The lowest σ level of BLi⁷⁺ at R = 0.65, by local energies

In atomic units and in the 3D continuum, one electron has h = −∇²/2 − 5/r₁ − 3/r₂, with the two centres fixed 0.65 apart. Bound its lowest energy E.

Final and intermediate bounds are rounded outwards (lower ones down, upper ones up), with their coefficients and those of P rounded in the safe direction. Gaps come from the printed bounds.

1. The united atom. Giving the centres 5/8 and 3/8 of the kinetic energy makes h an average of two atoms of charge 8: E ≥ −8²/2 = −32.

2. Separation. Put ξ = (r₁ + r₂)/0.65, η = (r₂ − r₁)/0.65, x = (1 − η)/2 and ψ = (ξ + c)^σ·e^(βη − pξ)P(x), with σ = 5.2/(2p) − 1. Then hψ/ψ + 2p²/0.65² = (GP/P − f)/(2r₁r₂), where y = 1/(ξ + c),
f = σ[2pc + σ + 1 − 2(p(c² − 1) + cσ)y + (σ − 1)(c² − 1)y²] and GP = x(1 − x)(4(p² − β²)P + 4βP′ − P″) + (1 − 2x)((2β − 1.3)P − P′).
By Barta's inequality, P > 0 and GP ≥ P·max f prove that h is at least −2p²/R², with R the distance between the centres. P comes from the power series, and a polynomial is nonnegative on [0, 1] if its coefficients' running sums are.
At p = 2.2, σ = 5.2/4.4 − 1 ≈ 0.18182, and c = 1 gives f ≤ 1.02 − 0.06y ≤ 1.02 for 0 < y ≤ 1/2.
With β = 0.8, P = 1 − 0.8x + 3.1x² has GP − 1.02P = 0.08 + 0.216x + 9.008x² + 43.82x³ − 52.08x⁴, with running sums 0.08, 0.296, 9.304, 53.124, 1.044.
So E ≥ −2·2.2²/0.65² = −3872/169 ≥ −22.9113.
At p = 1.97, σ = 5.2/3.94 − 1 ≈ 0.31980, and c = 0.9 gives f ≤ 1.557 + 0.056y + 0.042y² ≤ 1.599 for 0 < y ≤ 1/1.9.
With β = 1, P = 1 − 0.9x + 1.38x² + 0.11x³ + 0.99x⁴ has GP − 1.599P = 0.001 + 0.0127x + 0.05454x² + 0.002918x³ + 18.641018x⁴ − 7.085232x⁵ − 11.408364x⁶, with running sums 0.001, 0.0137, 0.06824, 0.071158, 18.712176, 11.626944, 0.21858.
So E ≥ −2·1.97²/0.65² ≥ −18.3712.
At p = 1.94, σ = 5.2/3.88 − 1 ≈ 0.34021, and c = 0.9 gives f ≤ 1.644 + 0.043y + 0.043y² ≤ 1.679 for 0 < y ≤ 1/1.9.
With β = 1, P = 1 − 0.98x + 1.18x² − 0.14x³ + 0.6x⁴ + 0.33x⁵ has GP − 1.679P = 0.001 + 0.01382x + 0.029068x² − 0.037436x³ + 0.046792x⁴ + 13.917186x⁵ − 10.046688x⁶ − 3.647952x⁷, with running sums 0.001, 0.01482, 0.043888, 0.006452, 0.053244, 13.97043, 3.923742, 0.27579.
So E ≥ −2·1.94²/0.65² ≥ −17.8159.
At p = 1.927, σ = 5.2/3.854 − 1 ≈ 0.34925, and c = 0.92 gives f ≤ 1.7096 − 0.0176y + 0.0350y² ≤ 1.7100 for 0 < y ≤ 1/1.92.
With β = 1.1, P = 1 − 0.81x + 0.92x² − 0.03x³ + 0.43x⁴ + 0.27x⁵ + 0.28x⁶ has GP − 1.7100P = 0.005416x + 0.03869804x² − 0.04066332x³ + 0.0070498x⁴ + 0.00542536x⁵ + 10.89706944x⁶ − 7.79586684x⁷ − 2.80372848x⁸, with running sums 0, 0.005416, 0.04411404, 0.00345072, 0.01050052, 0.01592588, 10.91299532, 3.11712848, 0.3134.
So E ≥ −2·1.927²/0.65² ≥ −17.5779.

3. A trial state. Take e^(−1.77ξ)Y with Y = 1 + η + 1.2η² + 0.6η³. The volume element is (ξ² − η²)dξ dη. So for charges Z₁ and Z₂ and a decay rate w in ξ, ⟨h⟩ = 2⟨w²(ξ² − 1) + (1 − η²)Y′²/Y² − R(Z₁ + Z₂)ξ − R(Z₁ − Z₂)η⟩/(R²⟨ξ² − η²⟩), with separate averages over ξ and η. The weight e^(−3.54ξ) on ξ > 1 gives ⟨ξ⟩ = 227/177 and ⟨ξ²⟩ = 54029/31329. Also
Y² = 1 + 2η + 3.4η² + 3.6η³ + 2.64η⁴ + 1.44η⁵ + 0.36η⁶ and (1 − η²)Y′² = 1 + 4.8η + 8.36η² + 3.84η³ − 6.12η⁴ − 8.64η⁵ − 3.24η⁶.
The weight Y² has mean 7121/2625 on |η| < 1, and gives ⟨η⟩ = 4180/7121, ⟨η²⟩ = 3755/7121 and ⟨(1 − η²)Y′²/Y²⟩ = 5512/7121. So
⟨h⟩ ≈ 2(1.77²·0.724568 + 0.7740486 − 5.2·1.282486 − 1.3·0.5869962)/(0.65²(1.724568 − 0.5273136)), and ⟨h⟩ ≤ −17.3492.

Result: −17.5779 ≤ E ≤ −17.3492. Relative to the trial state's total binding, 17.3492, the gaps are 84.4% (united atom), 32.1% (P of degree 2), 5.9% (P of degree 4), 2.7% (P of degree 5) and 1.3% (P of degree 6). Numerical separation gives −17.3636 (uncertified), 0.2143 above the lower bound and 0.0144 below the upper. At p = 1.927, the best functions of ξ and η would have max f ≈ 1.70889 and min GP/P ≈ 1.76286 (uncertified), where the proof has 1.7100 for both.
With the centres' own energy 15/0.65, the total lies between 5.4990 and 5.7278, at least 17.999 above the separated limit −25/2.

Second case. One electron has h = −∇²/2 − 5/r₁ − 3/r₂, with the two centres fixed 0.98 apart.

1. The united atom. As in the last case.

2. Separation. Put ξ = (r₁ + r₂)/0.98, η = (r₂ − r₁)/0.98, x = (1 − η)/2 and ψ = (ξ + c)^σ·e^(βη − pξ)P(x), with σ = 7.84/(2p) − 1. Then hψ/ψ + 2p²/0.98² = (GP/P − f)/(2r₁r₂), where y = 1/(ξ + c),
f = σ[2pc + σ + 1 − 2(p(c² − 1) + cσ)y + (σ − 1)(c² − 1)y²] and GP = x(1 − x)(4(p² − β²)P + 4βP′ − P″) + (1 − 2x)((2β − 1.96)P − P′).
At p = 3.1, σ = 7.84/6.2 − 1 ≈ 0.26452, and c = 1 gives f ≤ 1.98 − 0.13y ≤ 1.98 for 0 < y ≤ 1/2.
With β = 1.6, P = 1 − 0.8x + 4.9x² + 4.9x³ + 14x⁴ has GP − 1.98P = 0.06 − 0.008x + 0.738x² + 11.122x³ + 521.808x⁴ − 136.5x⁵ − 394.8x⁶, with running sums 0.06, 0.052, 0.79, 11.912, 533.72, 397.22, 2.42.
So E ≥ −2·3.1²/0.98² ≥ −20.013.
At p = 2.79, σ = 7.84/5.58 − 1 ≈ 0.40502, and c = 0.9 gives f ≤ 2.604 + 0.135y + 0.046y² ≤ 2.688 for 0 < y ≤ 1/1.9.
With β = 1.9, P = 1 − 0.85x + 1.39x² + 0.77x³ + 2.33x⁴ + 3.39x⁵ + 4.84x⁶ has GP − 2.688P = 0.002 + 0.0172x + 0.05894x² + 0.019776x³ − 0.035208x⁴ + 0.045264x⁵ + 296.282664x⁶ − 214.30542x⁷ − 80.810576x⁸, with running sums 0.002, 0.0192, 0.07814, 0.097916, 0.062708, 0.107972, 296.390636, 82.085216, 1.27464.
So E ≥ −2·2.79²/0.98² ≥ −16.211.

3. A trial state. Take e^(−2.55ξ)Y with Y = 1 + 1.8η + 2η² + 2.4η³ + 1.7η⁴. The weight e^(−5.1ξ) on ξ > 1 gives ⟨ξ⟩ = 61/51 and ⟨ξ²⟩ = 3821/2601. Also
Y² = 1 + 3.6η + 7.24η² + 12η³ + 16.04η⁴ + 15.72η⁵ + 12.56η⁶ + 8.16η⁷ + 2.89η⁸ and (1 − η²)Y′² = 3.24 + 14.4η + 38.68η² + 67.68η³ + 64.32η⁴ + 15.84η⁵ − 60η⁶ − 97.92η⁷ − 46.24η⁸.
The weight Y² has mean about 8.73673 on |η| < 1, and gives ⟨η⟩ ≈ 0.772873, ⟨η²⟩ ≈ 0.655971 and ⟨(1 − η²)Y′²/Y²⟩ ≈ 1.74987. So
⟨h⟩ ≈ 2(2.55²·0.46905 + 1.74987 − 7.84·1.19608 − 1.96·0.772873)/(0.98²(1.46905 − 0.655971)), and ⟨h⟩ ≤ −15.603.

Result: −16.211 ≤ E ≤ −15.603. Relative to the trial state's total binding, 15.603, the gaps are 105% (united atom), 28.3% (P of degree 4) and 3.9% (P of degree 6). Numerical separation gives −15.613 (uncertified). At p = 2.79, the best functions of ξ and η would have max f ≈ 2.6783 and min GP/P ≈ 2.9083 (uncertified), where the proof has 2.688 for both.
With the centres' own energy 15/0.98, the total lies between −0.905 and −0.296, at least 11.595 above the separated limit −25/2.